Excited levels of a potential that changes its power, bounded by tangent power laws

In the continuum in three dimensions, H = −∇² + V(r) (ħ = 1, mass ½), with V(r) = 0.5(1 + r²)^(3/2). A level (n,ℓ) has n radial nodes and angular momentum ℓ. Bound (0,5), (1,4), (2,2), (3,1), (0,6), (1,5), (3,4), (8,1) and (0,20), with errors relative to each level's kinetic energy.

Bounds are rounded outwards (lower ones down, upper ones up). Errors and gaps come from the printed numbers.

Here V′ = 1.5r√(1 + r²) is positive, and V″ = 1.5(1 + 2r²)/√(1 + r²). If V is a convex function of h(r), each tangent c + a h lies below V and bounds every level from below, by min–max. Concavity gives upper bounds. Any contact radius t is valid. The tables round the best t, and give the tangent's a and c, the level in the potential a h, and the bound that results. Errors are measured from the middle of the node count's intervals, in the last table.

For h = r², rV″ − V′ = 1.5r³/√(1 + r²) is positive, so V is convex in h. Then a = 0.75√(1 + t²) and c = 0.25(2 − t²)√(1 + t²). The oscillator gives E ≥ c + M√a, with M = 4n + 2ℓ + 3. This is best where t³V′ = 1.5t⁴√(1 + t²) equals 0.5M².
level | M | t | a | c | level of a h | lower | error
(0,5) | 13 | 2.2 | 1.8125 | −1.716 | 17.502 | 15.78 | 2.9%
(1,4) | 15 | 2.3 | 1.8810 | −2.063 | 20.572 | 18.50 | 6.6%
(2,2) | 15 | 2.3 | 1.8810 | −2.063 | 20.572 | 18.50 | 9.2%
(3,1) | 17 | 2.5 | 2.0194 | −2.861 | 24.158 | 21.2 | 11%
(0,6) | 15 | 2.3 | 1.8810 | −2.063 | 20.572 | 18.50 | 2.7%
(1,5) | 17 | 2.5 | 2.0194 | −2.861 | 24.158 | 21.29 | 6.1%
(3,4) | 23 | 2.8 | 2.230 | −4.34 | 34.35 | 30.0 | 9.0%
(8,1) | 37 | 3.4 | 2.658 | −8.47 | 60.32 | 51.8 | 11%
(0,20) | 43 | 3.6 | 2.8022 | −10.237 | 71.981 | 61.74 | 1.0%

For h = r³, rV″ − 2V′ = −1.5r/√(1 + r²) is negative, so V is concave in h. Then a = 0.5√(1 + t²)/t and c = 0.5√(1 + t²). By scaling, E ≤ c + ε a^(2/5), where ε is a node-count bound for −∇² + r³.
level | ε | t | a | c | level of a h | upper | error
(0,5) | 18.917 | 2.2 | 0.549229 | 1.2083 | 14.8852 | 16.094 | 0.58%
(1,4) | 23.066 | 2.4 | 0.5416667 | 1.300 | 18.049 | 19.35 | 1.3%
(2,2) | 23.53 | 2.4 | 0.54167 | 1.300 | 18.413 | 19.72 | 1.9%
(3,1) | 27.526 | 2.5 | 0.53852 | 1.346 | 21.489 | 22.84 | 2.0%
(0,6) | 22.401 | 2.3 | 0.545215 | 1.2540 | 17.5750 | 18.829 | 0.46%
(1,5) | 26.681 | 2.5 | 0.53852 | 1.346 | 20.830 | 22.18 | 1.1%
(3,4) | 39.151 | 2.8 | 0.53093 | 1.487 | 30.392 | 31.88 | 1.3%
(8,1) | 70.113 | 3.5 | 0.52001 | 1.820 | 53.976 | 55.80 | 1.2%
(0,20) | 78.35 | 3.6 | 0.518932 | 1.8682 | 60.2675 | 62.136 | 0.077%

A validated node count gives the true levels. They are shown with the gap between the best bounds above, the uncertified kinetic energy and mean radius, and the local power 1 + rV″/V′ there:
level | E between | envelope gap | ⟨T⟩ | ⟨r⟩ | power
(0,5) | 16.0423 and 16.0424 | 3.5% | 8.91 | 2.14 | 2.82
(1,4) | 19.214 and 19.215 | 7.9% | 10.8 | 2.17 | 2.82
(2,2) | 19.506 and 19.507 | 11% | 11.0 | 2.08 | 2.81
(3,1) | 22.585 and 22.586 | 13% | 12.8 | 2.14 | 2.82
(0,6) | 18.7805 and 18.7806 | 3.1% | 10.5 | 2.28 | 2.84
(1,5) | 22.047 and 22.048 | 7.1% | 12.5 | 2.31 | 2.84
(3,4) | 31.640 and 31.641 | 10% | 18.2 | 2.50 | 2.86
(8,1) | 55.416 and 55.417 | 12% | 32.3 | 2.91 | 2.89
(0,20) | 62.1080 and 62.1081 | 1.1% | 36.2 | 3.56 | 2.93

Of the eight steps between these levels in order of energy, the envelopes prove (0,5) < (0,6), (2,2) < (1,5), (3,1) < (3,4), (3,4) < (8,1) and (8,1) < (0,20). Convexity in r² itself (Baumgartner–Grosse–Martin) puts (2,2) above (1,4) and (1,4) above (0,6), in fact by 0.29 and 0.43.